Moment hierarchy for a compass–Heisenberg-type model on the doubled diamond lattice, K = (1, 1), J = 0.2

Spins 1/2 with Pauli matrices σ = (X, Y, Z) sit on the infinite doubled diamond lattice (two copies, or layers, joined site by site). Its 3D cell has four sites (A1 to A4), and A2(1,0,0) is A2 shifted by (1,0,0) cells. Each cell's ten bonds form two symmetry classes:
class 1, K₁ = 1: x-bonds A1–A2, A1–A2(1,0,0), A1–A2(0,1,0), A1–A2(0,0,−1), A3–A4, A3–A4(−1,0,0), A3–A4(0,−1,0), A3–A4(0,0,1) (in a layer, making separate nets)
class 2, K₂ = 1: y-bonds A1–A4, A2–A3 (rungs, making dimers)
H = Σ K σᵞᵢσᵞⱼ + J Σ σᵢ·σⱼ counts each bond once, with J = 0.2. Here γ is the bond's own axis. Bound the ground-state energy per site, e.

Bounds and proved ranges are rounded outwards (lower ends down, upper ends up). Gaps and percentages come from the printed numbers.

Let k₁, k₂ be the means of ⟨σᵞσᵞ⟩ over each class and c₁, c₂ those of ⟨σ·σ⟩ over each class. Then e = 2k₁ + 0.5 k₂ + 0.4 c₁ + 0.1 c₂. One bond is diagonal in Bell states, with levels −1.6, −0.8, 1.2, 1.2. Term by term, e ≥ −(5/2) × 1.6 = −4.0000.

Any state bounds e from above. These repeat a unit along the given cell vectors, perhaps with commuting or disjoint gates on top, so that interval arithmetic can evaluate them on the infinite lattice.
optimized unit | repeated by | e ≤
four unentangled spins | (1,0,0) (0,1,0) (0,0,1) | −2.5 + 10⁻⁶
four spins with 10 commuting gates exp(−iθSᶻSᶻ), one a bond, in local axes | (1,0,0) (0,1,0) (0,0,1) | −2.5714
one 12-site cluster | (1,0,0) (1,−1,1) (0,1,2) | −2.5617
one 16-site cluster joined by four 4-site gates | (1,1,1) (1,−1,1) (1,−1,−1) | −2.5696

The matrix ⟨P†Q⟩ over any list of operators is positive semidefinite in every state. A ground state averaged over symmetries keeps its energy, so entries can be equated under translations and 96 point operations, and many vanish or coincide by spin symmetries and time reversal. Optimizing over the remaining entries, or moments, is a semidefinite program, whose dual certificate is verified in interval arithmetic. The list is centred on A1, with 1 included, and reach is the sum of an operator's sites' distances from the centre, in bonds. For example, with A1, A2, A4, A2(1,0,0) as sites 0 to 3, the matrix's real part includes
P \ Q | X₀ | X₁ | X₂ | iZ₀Y₂ | iZ₀Y₃
X₀ | 1 | k₁ | ⟨X₀X₂⟩ | k₂ | ⟨Y₀Y₃⟩
X₁ | k₁ | 1 | ⟨X₁X₂⟩ | 0 | 0
X₂ | ⟨X₀X₂⟩ | ⟨X₁X₂⟩ | 1 | −⟨Z₀Z₂⟩ | 0
iZ₀Y₂ | k₂ | 0 | −⟨Z₀Z₂⟩ | 1 | ⟨Y₂Y₃⟩
iZ₀Y₃ | ⟨Y₀Y₃⟩ | 0 | 0 | ⟨Y₂Y₃⟩ | 1

rung | operators added (how many) | moments | e ≥ | relative gap to −2.5714 | uncertified k₁, k₂, c₁, c₂ | seconds
1 | X, Y, Z to reach 1 (18); H's own bond strings to reach 1 (15) | 12 | −2.6447 | 2.9% | −0.94, −0.28, −1.17, −1.53 | <0.1
2 | X, Y, Z to reach 3 (174); H's own bond strings to reach 3 (75) | 186 | −2.6447 | 2.9% | −0.94, −0.28, −1.17, −1.53 | 0.1
3 | other Pauli strings on bonds to reach 3 (150) | 312 | −2.5816 | 0.40% | −0.97, −0.17, −1.09, −1.31 | 0.3
4 | products of spins two steps apart to reach 2 (234) | 798 | −2.5775 | 0.24% | −0.97, −0.16, −1.09, −1.30 | 1
5 | three-spin products to reach 2 (270) | 975 | −2.5743 | 0.11% | −0.97, −0.15, −1.08, −1.29 | 3
6 | H's own bond strings to reach 5 (255); other Pauli strings on bonds to reach 5 (510); three-spin products to reach 3 (810) | 3033 | −2.5730 | 0.062% | −0.97, −0.15, −1.08, −1.28 | 43
Three-spin products live on connected triples.

Starting from rung 5's −2.5743, each group of operators is either dropped or extended by one shell, and the extensions' gains were used to choose rung 6:
operators | e ≥ if dropped | next reach (how many) | moments | e ≥ if extended
X, Y, Z | −2.5752 | 4 (372) | 1854 | −2.5743
H's own bond strings | −2.5746 | 5 (255) | 1665 | −2.5735
other Pauli strings on bonds | −2.5752 | 5 (510) | 1857 | −2.5735
products of spins two steps apart | −2.5748 | not run | – | –
three-spin products | −2.5775 | 3 (810) | 1461 | −2.5732
Dropping three-spin products costs most, 0.0032 or 110% of that rung's gap. Of the extensions that were run, that of three-spin products gains most, 0.0011 or 38% of that rung's gap. Adding other Pauli strings on bonds gained 0.0631 at first, but only 0.0009 of that is lost by dropping them now.

Rung 6 raises the −4.0000 found by hand to −2.5730, with a separate certificate that isn't printed. So −2.5730 ≤ e ≤ −2.5714. Diagonalizing 16 sites with periods (1,1,1) (1,−1,1) (1,−1,−1) gives an uncertified −2.5727. Minimizing and maximizing a mean under rung 5 and e ≤ −2.5714 bounds it too.
symmetry-averaged mean | rung 6, uncertified | best trial state | proved range
k₁ | −0.969 | −0.971 | −0.980 to −0.954
k₂ | −0.149 | −0.144 | −0.190 to −0.117
c₁ | −1.078 | −1.073 | not run
c₂ | −1.285 | −1.278 | −1.364 to −1.219

At other values of J, rung 5 and a state with commuting gates, its repeating unit and angles chosen afresh for each row, give these bounds, beside the rung's uncertified means:
J | e ≥ | e ≤ | relative gap | k₁ | k₂ | c₁ | c₂
−0.4 | −1.6142 | −1.5824 | 2.0% | −0.83 | −0.25 | −0.41 | 0.82
−0.2 | −1.7727 | −1.7685 | 0.24% | −0.95 | −0.17 | −0.79 | 0.97
0 | −2.0316 | −2.0312 | 0.020% | −0.98 | −0.13 | −0.98 | −0.13
0.4 | −3.1482 | −3.1386 | 0.31% | −0.95 | −0.18 | −1.13 | −1.31
0.6 | −3.7404 | −3.7200 | 0.55% | −0.92 | −0.19 | −1.17 | −1.32
1 | −4.9552 | −4.9041 | 1.0% | −0.89 | −0.22 | −1.20 | −1.32